Raising a lower bound with batches of operators: 6 electrons in 5 orbitals of the molecule CNC1CC1

The molecule C₄H₉N (SMILES CNC1CC1, with its heavy atoms numbered from the left). Bond lengths in Å: N–C3 1.43; N–H9 1.02. We keep 6 electrons in 5 localized RHF/6-31G* orbitals, and freeze the other 34. Filled in the mean field: 1 = σ(N–C3), 2 = σ(N–H9), 3 = sp(N). Empty: 4 = σ*(N–H9), 5 = σ*(N–C3).

Let a_p and b_p remove an up and a down electron from orbital p, and E_pq = a_p†a_q + b_p†b_q. Then H = Σ h_pq E_pq + ½ Σ (pq|rs) (E_pq E_rs − δ_qr E_ps) is defined by these rounded integrals, with h_pq = h_qp and (pq|rs) = (qp|rs) = (rs|pq). Any others are set to zero. That can drop small repulsion integrals, apart from their mean field, which we add to h. With that and the rounding, this H is only a model of the active space. Energies are in millihartree.
h11 = −3550, h22 = −3493, h33 = −3192, h44 = −2441, h55 = −2410, h12 = −217, h13 = −120, h14 = −24, h15 = −501, h23 = −120, h24 = −516, h25 = −38, h34 = −16, h35 = −27, h45 = 20
(11|11) = 769, (11|22) = 476, (11|33) = 527, (11|44) = 457, (11|55) = 689, (22|22) = 763, (22|33) = 526, (22|44) = 682, (22|55) = 460, (33|33) = 704, (33|44) = 506, (33|55) = 510, (44|44) = 670, (44|55) = 444, (55|55) = 678
(12|12) = 22, (13|13) = 39, (14|14) = 21, (15|15) = 168, (23|23) = 37, (24|24) = 172, (25|25) = 21, (34|34) = 30, (35|35) = 29, (45|45) = 21
(11|12) = 25, (11|13) = 11, (11|15) = 45, (11|23) = −14, (11|24) = 118, (11|25) = 32, (11|34) = −23, (11|35) = 31, (11|45) = −2, (22|12) = 29, (22|13) = −13, (22|14) = 29, (22|15) = 116, (22|23) = 15, (22|24) = 47, (22|25) = 4, (22|34) = 29, (22|35) = −20, (22|45) = 4, (33|12) = 5, (33|13) = 38, (33|14) = −13, (33|15) = 133, (33|23) = 36, (33|24) = 138, (33|25) = −9, (33|34) = 7, (33|35) = 11, (33|45) = −27, (44|12) = 17, (44|13) = −3, (44|14) = 20, (44|15) = 116, (44|23) = 10, (44|24) = 17, (44|25) = −2, (44|34) = 23, (44|35) = −11, (44|45) = −3, (55|12) = 15, (55|13) = 7, (55|14) = −4, (55|15) = 20, (55|23) = −4, (55|24) = 119, (55|25) = 24, (55|34) = −15, (55|35) = 24, (55|45) = −7
(12|13) = −6, (12|14) = 18, (12|15) = 12, (12|23) = −5, (12|24) = 12, (12|25) = 18, (12|45) = 16, (13|14) = −9, (13|15) = 14, (13|23) = 8, (13|24) = 4, (13|25) = −2, (13|34) = −2, (13|35) = 25, (13|45) = −6, (14|15) = 2, (14|24) = −6, (14|25) = 14, (14|34) = 6, (14|35) = −5, (14|45) = 19, (15|23) = 3, (15|24) = 57, (15|25) = −5, (15|34) = −4, (15|35) = −5, (15|45) = −8, (23|24) = 13, (23|25) = −8, (23|34) = 26, (23|35) = −2, (23|45) = −4, (24|25) = 5, (24|34) = −6, (24|35) = −2, (24|45) = −10, (25|34) = −4, (25|35) = 4, (25|45) = 18, (34|35) = −6, (34|45) = 2

E₀ is the lowest energy of this finite-basis H for 6 electrons with total spin 0. ⟨H⟩ is linear in the moments γ_pq = ⟨E_pq⟩ and Γ(pq|rs) = ⟨E_pq E_rs⟩ − δ_qr γ_ps, the spin-free one- and two-electron reduced density matrices (RDMs). As H is real, we can take the state to be real, with γ_pq = γ_qp and Γ(pq|rs) = Γ(rs|pq) = Γ(qp|sr). Minimizing ⟨H⟩ over all values of the moments that meet a chosen set of necessary conditions is a semidefinite program, and gives a lower bound (the variational 2-RDM method, or bootstrap).

Our operators are the excitations E_pq, the triplet excitations M_pq = √6 b_p†a_q, the singlet pairs S_pq = b_q a_p + b_p a_q, the triplet pairs T_pq = √6 a_q a_p, the hole pairs S† and T†, and c_p = √2 a_p and c†. The square roots only clear fractions. Averaging a state over all directions of its spin leaves γ and Γ unchanged, so we always do so, for trial states too. Then γ and Γ determine the averages of our operators' products.

The N-representability conditions that we impose are:
- Sum rules, two for the number of electrons and one for the total spin: Σ γ_pp = 6, Σ_r Γ(pq|rr) = 5γ_pq and Σ_r Γ(pr|rq) = −γ_pq.
- Box bounds: 0 ≤ γ_pp ≤ 2, 0 ≤ Γ(pp|qq) ≤ 4, and any other γ is within ±1 and Γ within ±2.
- ⟨A†A⟩ ≥ 0 for each single operator A above.
- The square O†O has ⟨O†O⟩ ≥ 0 for every real combination O of the operators in a chosen basis, so that their moment matrix ⟨A†B⟩ is positive semidefinite. It has a block for each type of operator, and the constant 1 counts as type E. Complete blocks give the P (S, T), Q (S†, T†) and G (E, M) conditions.

This H is small enough to diagonalize, so we do that first. To make a trial state, we take the main kets of the exact lowest state, and optimize and round their amplitudes. This trial state, which we don't normalize, gives an upper bound. In its kets, pq creates the singlet pair a_p†b_q† + a_q†b_p†, and pp creates a_p†b_p†.
ψ = 200|11 22 33⟩ − 18|11 33 44⟩ − 16|22 33 55⟩ − 4|11 22 44⟩ − 3|11 22 55⟩ − 3|15 24 33⟩ − 2|11 23 44⟩ − 2|12 33 44⟩ + 2|12 33 45⟩ + 2|33 44 55⟩ − |12 33 55⟩ − |13 22 55⟩
Its energy is U ≈ −12348.432, and its correlation energy, counted from its first ket, is 34. The orbitals hold 1.99, 1.98, 2.00, 0.02 and 0.02 electrons, each rounded separately. By the gap we mean U minus the lower bound, and by a gain or loss a rise or fall of the lower bound. We also solve with complete blocks beforehand, and use that bound and E₀ to judge our progress and decide when to stop.

We start with these operators in the basis:
Complete blocks: S, S†, T, T†
The bound is then −12388.9.

For a large molecule, one solve for each operator is too slow, so here we add batches of up to 6. A candidate is an operator or small group that would give its block a negative eigenvalue at the minimizer, and its square is that of the lowest eigenvector. In each round we shortlist up to 80 candidates, by cheap estimates that use ψ. Choices are made before rounding, and ties or very near ties are broken arbitrarily. Gains, losses and computed bounds follow from the rounded gaps, so a very small gain or loss shows as zero. Moments, matrix entries, weights and other diagnostics are each rounded from unrounded values, so they can disagree in the last digits, or show as zero when small. Numbers are computed in floating point unless they are called proved. Proved bounds are rounded outwards, and the windows between them come from the printed numbers, as do percentages. By the minimizer we mean the optimal moments, taken near their analytic centre if they aren't unique.

If a square averages to −v at the minimizer, forcing it up to zero should raise the bound by about kv²/2, where k is its stiffness. A new operator often gains more than that, since it allows other squares too. One extra solve gives the stiffness of every square: 1/k = gᵀ(∇²Φ)⁻¹g, where g is the gradient of that average with respect to the independent moments, and Φ = −μ Σ log det is the interior-point solver's barrier, summed over the blocks and scalar inequalities, at the central path's point with μ = gap/200.

Candidates can overlap, if they push the minimizer the same way. With C_ij = g_iᵀ(∇²Φ)⁻¹g_j, the overlap of two is C_ij/√(C_ii C_jj), and a batch's joint estimate is the maximum of w·v − wᵀCw/2 over weights w ≥ 0. We fill batches in several ways: by violation per operator, by estimate per operator, by whatever adds most to the joint estimate per operator, and by estimate within each of the two most promising blocks, if that gives a full batch that is new. To offset the factors √6, we divide the violations in blocks M, T and T† by 3 before comparing them. We then solve again for each batch and keep the best. The gains of single candidates and pairs are shown only for comparison, and the pairs are mostly those with the lowest and highest overlaps.

The dual solution is a certificate: it writes ⟨H⟩ as the bound plus nonnegative terms, such as weighted squares. A term's slack is its value in ψ, so the slacks add up to the gap and show where the bound, or ψ, falls short. In a tight certificate, an operator's square can therefore have a large weight only if the operator nearly annihilates ψ. A certificate's split into squares isn't unique, so squares that we quote in different places can come from different splits.

Round 1. The gap is 40.5.
Slack in each block or other part of the certificate, leaving out any that rounds to zero: single operators 0.5, S 9.5, S† 8.8, T† 21.7.
Terms with most slack, taking at most one from each block: the square of T12† − 0.13 T45† − 0.07 T24† − 0.05 T14† + … with weight 159 has 14; the square of S45 + 0.23 S44 + 0.18 S55 + 0.13 S25 + … with weight 194 has 5; the square of S14† + 0.52 S25† + 0.29 S12† + 0.14 S22† + … with weight 131 has 2.9.
The candidates in any of the batches:
add | lowest eigenvector of the enlarged matrix | eigenvalue −v | eigenvector's square in ψ | k | kv²/2 | gain
E12, E21 | 0.7 E12 − 0.7 E21 | −0.0061 | 0.017 | 6600 | 0.1 | 0.3
E15, E24, E42, E51 | 0.7 E15 + 0.7 E24 + 0.2 E42 + 0.2 E51 | −0.25 | 0.10 | 770 | 24 | 34.0
E15, E42 | E15 + 0.2 E42 | −0.10 | 0.10 | 2500 | 13 | 17.3
E24, E51 | E24 + 0.2 E51 | −0.10 | 0.10 | 2300 | 12 | 15.6
M12, M21 | 0.7 M12 + 0.7 M21 | −0.019 | 0.044 | 1000 | 0.2 | 0.4
M35, M44 | M44 + 0.3 M35 | −0.00053 | 0.0052 | 1800 | <0.1 | 0.0
M44, M55 | 0.7 M44 + 0.7 M55 | −0.00075 | 0.0027 | 4200 | <0.1 | 0.1
M45, M54 | 0.7 M45 + 0.7 M54 | −0.020 | 0.045 | 700 | 0.1 | 0.4
Some pairs of them:
one | other | overlap | gain from both
E12, E21 | M44, M55 | −0.26 | 0.4
E15, E42 | E24, E51 | 0.92 | 34.0
M12, M21 | M45, M54 | 0.82 | 0.4
The batches:
filled by | candidates | sum of estimates | joint estimate | gain
most violated | E15, E24, E42, E51; M45, M54 | 24.1 | 24 | 34.0
highest estimates | E15, E42; E24, E51; M12, M21 | 25.2 | 13 | 34.0
best joint estimate | E15, E42; M35, M44; E24, E51 | 25 | 13 | 34.0
block E only | E15, E42; E24, E51; E12, E21 | 25.1 | 13 | 34.0
block M only | M12, M21; M45, M54; M44, M55 | 0.3 | 0.2 | 0.4
We keep E15, E24, E42, E51, M35 and M44. To see why E15 and E51 go together, note that E15|22 33 55⟩ = E51|11 22 33⟩. These kets have amplitudes −16 and 200 in ψ, so they cancel in E15 + 0.08 E51. Its square averages to 0.0033 in ψ, against 0.016 for E15 alone. The new certificate has E51 in the square of E15 + 0.51 E24 + 0.11 E51 + 0.09 E42, with weight 370, and its cross terms with E51 supply 42 of the coefficient 114 of Γ(15|24) in ⟨H⟩.

Round 2. The gap is 6.52.
Slack by part: single operators 0.2, E 0.4, M 0.1, S 2.5, S† 2.6, T† 0.7.
The candidates in any of the batches:
add | eigenvector | −v | in ψ | k | kv²/2 | gain
1 | 0.9 E24 + 0.3 E15 + 0.1 E42 + 0.04 + … | −0.0016 | 0.0022 | 41000 | 0.05 | 0.13
E22 | 0.9 E24 + 0.3 E15 + 0.1 E42 + 0.02 E22 + … | −0.0016 | 0.0022 | 39000 | 0.05 | 0.12
E25, E45 | 0.9 E25 − 0.4 E45 + 0.2 E15 + 0.1 E24 + … | −0.0055 | 0.0029 | 1500 | 0.02 | 0.05
E33 | 0.9 E24 + 0.3 E15 + 0.1 E42 + 0.02 E33 + … | −0.0016 | 0.0022 | 41000 | 0.05 | 0.13
E34 | 0.7 E34 + 0.6 E15 + 0.4 E24 + 0.09 E51 + … | −0.0047 | 0.0011 | 3200 | 0.04 | 0.13
E35 | 0.7 E24 + 0.7 E35 + 0.3 E15 + 0.09 E42 + … | −0.0053 | 0.0012 | 3700 | 0.05 | 0.11
E41 | E24 − 0.3 E15 + 0.08 E42 − 0.014 E41 + … | −0.00037 | 0.00041 | 750000 | 0.05 | 0.11
E53 | 0.9 E24 − 0.5 E15 + 0.06 E42 + 0.03 E53 + … | −0.0015 | 0.0018 | 38000 | 0.04 | 0.20
M11 | 0.7 M44 − 0.7 M11 − 0.04 M35 | −0.016 | 0.0042 | 6500 | 0.83 | 0.60
M15, M24, M42, M51 | 0.7 M24 + 0.7 M15 − 0.2 M35 − 0.1 M42 + … | −0.044 | 0.012 | 1400 | 1.4 | 1.13
M55 | 0.7 M55 + 0.7 M44 − 0.1 M35 | −0.014 | 0.0026 | 7600 | 0.74 | 0.71
Some pairs of them:
one | other | overlap | gain from both
1 | E33 | 1.00 | 0.14
E22 | E33 | 0.99 | 0.13
E33 | M55 | −0.16 | 0.86
E53 | M55 | −0.05 | 0.87
The batches:
filled by | candidates | sum of estimates | joint estimate | gain
most violated | E35; M11; M55; E34; E25, E45 | 1.68 | 1.2 | 1.32
highest estimates | M11; M55; M15, M24, M42, M51 | 2.97 | 1.8 | 1.58
best joint estimate | M11; M55; M15, M24, M42, M51 | 2.97 | 1.8 | 1.58
block E only | 1; E41; E33; E35; E22; E53 | 0.29 | 0.17 | 0.49
We keep M11, M15, M24, M42, M51 and M55. Note that M15|22 33 55⟩ = −M51|11 22 33⟩. These kets have amplitudes −16 and 200 in ψ, so they cancel in M15 − 0.08 M51. Its square averages to 0.0010 in ψ, against 0.039 for M15 alone. The new certificate has M51 in the square of M15 + 0.67 M55 + 0.4 M11 − 0.38 M35 − 0.1 M51 + …, with weight 21, and its cross terms with M51 supply −4.7 of the coefficient −10 of Γ(15|35) in ⟨H⟩.

Round 3. The gap is 4.94.
Terms with most slack: the square of T14† + 0.79 T25† + 0.7 T24† − 0.19 T35† + … with weight 28 has 1.0; the square of S33† + 0.9 S22† + 0.81 S11† − 0.55 S24† + … with weight 35 has 0.5.
The candidates in any of the batches:
add | eigenvector | −v | in ψ | k | kv²/2 | gain
E12, E54 | 0.7 E12 + 0.7 E54 − 0.03 E15 + … | −0.0076 | 0.0060 | 30000 | 0.87 | 0.58
E21, E45 | 0.8 E45 + 0.7 E21 + 0.03 E15 + … | −0.0082 | 0.0055 | 33000 | 1.1 | 0.64
E25 | 0.8 E24 + 0.4 E15 + 0.3 E25 + 0.1 E42 + … | −0.00057 | 0.00050 | 48000 | 0.01 | 0.03
E34 | 0.7 E15 + 0.6 E34 + 0.4 E24 + 0.09 E51 + … | −0.0041 | 0.00087 | 3600 | 0.03 | 0.10
E35 | 0.7 E24 + 0.6 E35 + 0.4 E15 + 0.09 E42 + … | −0.0038 | 0.0010 | 3900 | 0.03 | 0.10
E41 | E24 − 0.2 E15 + 0.08 E42 − 0.015 E41 + … | −0.00043 | 0.00045 | 640000 | 0.06 | 0.11
E52 | 0.9 E15 − 0.5 E24 + 0.06 E51 − 0.013 E52 + … | −0.00032 | 0.00048 | 720000 | 0.04 | 0.08
M22 | 0.6 M11 + 0.6 M22 − 0.4 M44 + 0.2 M15 + … | −0.0014 | 0.0062 | 14000 | 0.01 | 0.05
M33 | 0.6 M33 + 0.6 M44 − 0.3 M15 − 0.3 M11 + … | −0.0011 | 0.0039 | 21000 | 0.01 | 0.05
M34 | 0.7 M15 − 0.6 M34 + 0.2 M44 + 0.2 M24 + … | −0.0076 | 0.0054 | 1600 | 0.05 | 0.12
M43 | 0.8 M15 + 0.5 M24 − 0.2 M44 + 0.023 M43 + … | −0.0030 | 0.0067 | 14000 | 0.06 | 0.08
M52 | 0.8 M15 + 0.4 M55 − 0.3 M24 + 0.012 M52 + … | −0.00080 | 0.0029 | 41000 | 0.01 | 0.03
M53 | 0.6 M24 − 0.6 M35 + 0.5 M15 + 0.03 M53 + … | −0.0049 | 0.0072 | 7200 | 0.09 | 0.13
Some pairs of them:
one | other | overlap | gain from both
E12, E54 | E21, E45 | 0.88 | 1.06
E12, E54 | M43 | −0.26 | 0.69
E34 | E35 | 0.29 | 0.18
M22 | M33 | 0.70 | 0.05
The batches:
filled by | candidates | sum of estimates | joint estimate | gain
most violated | E34; E21, E45; E12, E54; E35 | 2.03 | 1.2 | 1.16
highest estimates | E21, E45; E12, E54; M53; M43 | 2.12 | 1.5 | 1.29
best joint estimate | E21, E45; M43; M53; E52; E25 | 1.30 | 1.5 | 0.99
block E only | E21, E45; E12, E54; E41; E52 | 2.07 | 1.2 | 1.23
block M only | M53; M43; M34; M22; M33; M52 | 0.23 | 0.19 | 0.46
We keep E12, E21, E45, E54, M43 and M53. Since E54 takes an electron from the nearly empty σ*(N–H9), it nearly annihilates ψ, and its square averages to only 0.020 there. The new certificate has E54 in the square of E45 + 0.82 E21 − 0.82 E54 + 0.16 E15 + …, with weight 34, and its cross terms with E54 supply −8.8 of the coefficient −16 of Γ(15|45) in ⟨H⟩.

Round 4. The gap is 3.65.
Terms with most slack: the square of E45 + 0.82 E21 − 0.82 E54 − 0.81 E12 + … with weight 34 has 0.5; the square of S24† + 0.8 S15† − 0.43 S22† + 0.32 S12† + … with weight 68 has 0.43; the square of M44 + 0.9 M55 − 0.25 M15 − 0.07 M11 + … with weight 48 has 0.30.
The candidates in any of the batches:
add | eigenvector | −v | in ψ | k | kv²/2 | gain
E14 | 0.7 E24 + 0.6 E14 + 0.4 E15 + 0.08 E45 + … | −0.00082 | 0.00056 | 19000 | 0.01 | 0.01
E25 | 0.7 E15 + 0.7 E25 + 0.3 E24 + 0.08 E12 + … | −0.0011 | 0.00047 | 15000 | 0.01 | 0.01
E33 | 0.9 E24 + 0.4 E15 + 0.1 E42 + 0.008 E33 + … | −0.00027 | 0.00084 | 290000 | 0.01 | 0.03
E34 | 0.6 E15 + 0.6 E34 + 0.5 E24 − 0.2 E12 + … | −0.0016 | 0.00067 | 3600 | <0.01 | 0.02
E35 | 0.7 E24 + 0.6 E35 + 0.3 E15 + 0.08 E42 + … | −0.0032 | 0.00071 | 3400 | 0.02 | 0.03
E41 | E24 − 0.2 E15 + 0.08 E42 − 0.015 E41 + … | −0.00042 | 0.00047 | 660000 | 0.06 | 0.09
E43 | 0.9 E24 − 0.4 E15 + 0.08 E45 − 0.013 E43 + … | −0.00035 | 0.00046 | 280000 | 0.02 | 0.07
E52 | 0.9 E15 − 0.4 E24 + 0.06 E51 − 0.014 E52 + … | −0.00040 | 0.00050 | 630000 | 0.05 | 0.09
E53 | 0.7 E15 − 0.7 E24 + 0.09 E54 − 0.013 E53 + … | −0.00035 | 0.00064 | 200000 | 0.01 | 0.06
M13 | 0.6 M24 − 0.5 M11 − 0.5 M55 + 0.1 M13 + … | −0.00045 | 0.0020 | 39000 | <0.01 | 0.01
M14 | 0.8 M15 + 0.3 M14 + 0.3 M24 + 0.3 M11 + … | −0.0010 | 0.0018 | 10000 | 0.01 | 0.02
M25 | 0.7 M24 + 0.4 M25 − 0.4 M55 − 0.3 M11 + … | −0.0012 | 0.00094 | 7400 | 0.01 | 0.01
M34 | 0.7 M34 − 0.6 M15 − 0.2 M44 − 0.2 M24 + … | −0.0061 | 0.0018 | 1700 | 0.03 | 0.05
M41 | 0.8 M24 − 0.4 M55 − 0.3 M11 + 0.01 M41 + … | −0.00054 | 0.0014 | 46000 | 0.01 | 0.01
M52 | 0.8 M15 + 0.4 M11 + 0.4 M55 + 0.013 M52 + … | −0.0010 | 0.0023 | 69000 | 0.03 | 0.06
Some pairs of them:
one | other | overlap | gain from both
E34 | E43 | 0.70 | 0.09
E35 | E53 | 0.73 | 0.09
M14 | M25 | −0.69 | 0.07
M41 | M52 | 0.21 | 0.07
The batches:
filled by | candidates | sum of estimates | joint estimate | gain
most violated | E35; M34; E34; E25; E14; E41 | 0.13 | 0.14 | 0.32
highest estimates | E41; E52; M52; M34; E43; E35 | 0.21 | 0.16 | 0.39
best joint estimate | E41; E52; M34; E25; E14; M14 | 0.17 | 0.20 | 0.42
block E only | E41; E52; E43; E35; E53; E33 | 0.17 | 0.15 | 0.41
block M only | M52; M34; M41; M14; M25; M13 | 0.09 | 0.09 | 0.21
We keep E14, E25, E41, E52, M14 and M34.

Round 5. The gap is 3.23.
Slack by part: E 0.98, M 0.33, S 0.41, S† 0.96, T† 0.55.
The candidates in any of the batches:
add | eigenvector | −v | in ψ | k | kv²/2 | gain
1 | 0.8 E24 + 0.6 E15 + 0.1 E42 + 0.03 + … | −0.00081 | 0.0011 | 96000 | 0.03 | 0.07
E11 | 0.8 E24 + 0.5 E15 + 0.1 E25 + 0.014 E11 + … | −0.00082 | 0.0011 | 93000 | 0.03 | 0.07
E13 | 0.5 E24 − 0.4 E12 − 0.4 E54 + 0.2 E13 + … | −0.00045 | 0.0036 | 130000 | 0.01 | 0.03
E22 | 0.8 E24 + 0.6 E15 + 0.1 E25 + 0.015 E22 + … | −0.00084 | 0.0011 | 89000 | 0.03 | 0.07
E23 | 0.7 E15 − 0.4 E45 − 0.3 E21 + 0.2 E23 + … | −0.00072 | 0.0027 | 53000 | 0.01 | 0.04
E33 | 0.8 E24 + 0.6 E15 + 0.1 E25 + 0.014 E33 + … | −0.00082 | 0.0011 | 94000 | 0.03 | 0.07
E35 | 0.6 E35 + 0.6 E24 + 0.2 E15 − 0.2 E21 + … | −0.0034 | 0.0010 | 3700 | 0.02 | 0.05
E43 | 0.7 E24 + 0.5 E15 + 0.4 E25 − 0.021 E43 + … | −0.00077 | 0.00070 | 66000 | 0.02 | 0.11
M13 | 0.5 M55 − 0.5 M24 + 0.5 M11 − 0.09 M13 + … | −0.00038 | 0.0018 | 41000 | <0.01 | 0.01
M21 | 0.5 M15 − 0.5 M35 + 0.4 M11 + 0.06 M21 + … | −0.00015 | 0.0015 | 90000 | <0.01 | 0.00
M25 | 0.6 M24 + 0.5 M25 − 0.4 M34 + 0.4 M35 + … | −0.0024 | 0.0015 | 12000 | 0.03 | 0.06
M31 | 0.6 M44 + 0.5 M24 − 0.4 M11 − 0.4 M31 + … | −0.00072 | 0.0033 | 25000 | 0.01 | 0.01
M41 | 0.6 M34 − 0.5 M24 − 0.4 M35 − 0.016 M41 + … | −0.0013 | 0.0019 | 38000 | 0.03 | 0.06
M52 | 0.7 M15 − 0.5 M34 + 0.3 M55 + 0.016 M52 + … | −0.00077 | 0.0017 | 21000 | 0.01 | 0.02
Some pairs of them:
one | other | overlap | gain from both
1 | E22 | 1.00 | 0.09
1 | E33 | 1.00 | 0.08
E35 | M25 | −0.26 | 0.14
M13 | M52 | 0.30 | 0.03
The batches:
filled by | candidates | sum of estimates | joint estimate | gain
most violated | E35; E22; E11; E33; 1; M25 | 0.17 | 0.10 | 0.23
highest estimates | M25; M41; E22; E33; 1; E11 | 0.18 | 0.08 | 0.18
best joint estimate | M25; E35; E22; E13; M41; E23 | 0.13 | 0.14 | 0.26
block E only | E22; E33; 1; E11; E35; E43 | 0.16 | 0.06 | 0.27
block M only | M25; M41; M31; M52; M13; M21 | 0.08 | 0.05 | 0.12
We keep the constant, E11, E22, E33, E35 and E43.

Round 6. The gap is 2.958.
The candidates in any of the batches:
add | eigenvector | −v | in ψ | k | kv²/2 | gain
E13 | 0.7 E24 − 0.3 E54 − 0.3 E12 + 0.2 E13 + … | −0.00059 | 0.0023 | 94000 | 0.016 | 0.043
E23 | 0.7 E15 − 0.4 E45 − 0.3 E21 + 0.1 E23 + … | −0.00032 | 0.0022 | 130000 | 0.007 | 0.021
E34 | 0.7 E34 + 0.6 E15 − 0.2 E12 + 0.2 E14 + … | −0.0024 | 0.00091 | 9200 | 0.026 | 0.038
E44 | 0.5 E24 − 0.3 E15 − 0.3 E44 + 0.5 + … | −0.00077 | 0.0013 | 420000 | 0.12 | 0.408
E53 | 0.7 E35 − 0.5 E15 − 0.4 E14 + 0.03 E53 + … | −0.0012 | 0.0013 | 78000 | 0.056 | 0.105
E55 | 0.5 E24 − 0.3 E15 + 0.3 E55 − 0.4 + … | −0.00086 | 0.0013 | 340000 | 0.13 | 0.408
M13 | 0.7 M24 − 0.5 M11 − 0.4 M55 + 0.1 M13 + … | −0.00057 | 0.0022 | 30000 | 0.005 | 0.013
M25 | 0.6 M24 − 0.4 M34 + 0.4 M25 + 0.4 M15 + … | −0.0019 | 0.0015 | 17000 | 0.031 | 0.060
M31 | 0.6 M44 + 0.5 M24 − 0.4 M11 − 0.3 M31 + … | −0.00041 | 0.0030 | 26000 | 0.002 | 0.008
M41 | 0.6 M34 − 0.6 M24 + 0.3 M11 − 0.014 M41 + … | −0.0011 | 0.0017 | 54000 | 0.033 | 0.048
M45 | 0.6 M35 − 0.5 M34 − 0.4 M55 + 0.08 M45 + … | −0.00024 | 0.0014 | 69000 | 0.002 | 0.007
M52 | 0.8 M15 + 0.4 M55 + 0.3 M11 + 0.012 M52 + … | −0.00038 | 0.0019 | 32000 | 0.002 | 0.010
Some pairs of them:
one | other | overlap | gain from both
E23 | M13 | 0.12 | 0.031
E55 | M52 | −0.16 | 0.445
M13 | M31 | 0.48 | 0.019
M25 | M41 | 0.47 | 0.068
The batches:
filled by | candidates | sum of estimates | joint estimate | gain
most violated | E34; E53; E55; E44; M25; E13 | 0.379 | 0.31 | 0.689
highest estimates | E55; E44; E53; M25; M41; E34 | 0.396 | 0.32 | 0.687
best joint estimate | E55; E44; E53; M25; M41; E34 | 0.396 | 0.32 | 0.687
block E only | E55; E44; E53; E34; E13; E23 | 0.355 | 0.27 | 0.656
block M only | M25; M41; M13; M52; M31; M45 | 0.075 | 0.042 | 0.091
We keep E13, E34, E44, E53, E55 and M25.

With 36 operators added, the bound is −12350.701 and the gap is 2.269. We stop here, because little is left to gain in this way.

To judge what completing one block would gain, we can add up kv²/2 over the negative eigenvectors that it would have at the last minimizer:
block | lowest eigenvalue | Σ kv²/2 | gain
E | −0.0021 | 0.065 | 0.165
M | −0.0030 | 0.17 | 0.268
Completing every block, which gives all of P, Q and G, would leave a gap of 1.968. Adding the T1 and T2 conditions as well, ⟨O†O + OO†⟩ ≥ 0 for every cubic O, would leave 0.711.

The sum-of-squares certificate for the conditions that we chose, rounded to rational numbers and verified in exact arithmetic, proves E₀ ≥ −12350.702. These are some of its main squares:
weight | operator | slack
518 | E15 + 0.15 E24 − 0.09 E55 + 0.14 + … | 0.09
462 | E24 − 0.1 E44 − 0.1 E22 + 0.09 E42 + … | 0.11
98 | M15 + 0.24 M24 + 0.24 M55 + 0.17 M11 + … | 0.08
70 | M24 − 0.24 M55 − 0.22 M11 + 0.17 M25 + … | 0.06
53 | E11 + 0.92 E55 − 0.86 E12 + 0.82 E21 + … | 0.61
40 | S44 + 0.5 S55 − 0.24 S45 + 0.16 S15 + … | 0.07
Since E15 puts an electron into the nearly full σ(N–C3), it nearly annihilates ψ, and its square averages to only 0.016 there.

With the trial state, we have proved −12350.702 ≤ E₀ ≤ −12348.432, a window of 2.270, or 6.7% of ψ's correlation energy. Our earlier diagonalization gave E₀ ≈ −12349.141, so the lower bound is off by 1.561 and the upper by 0.709.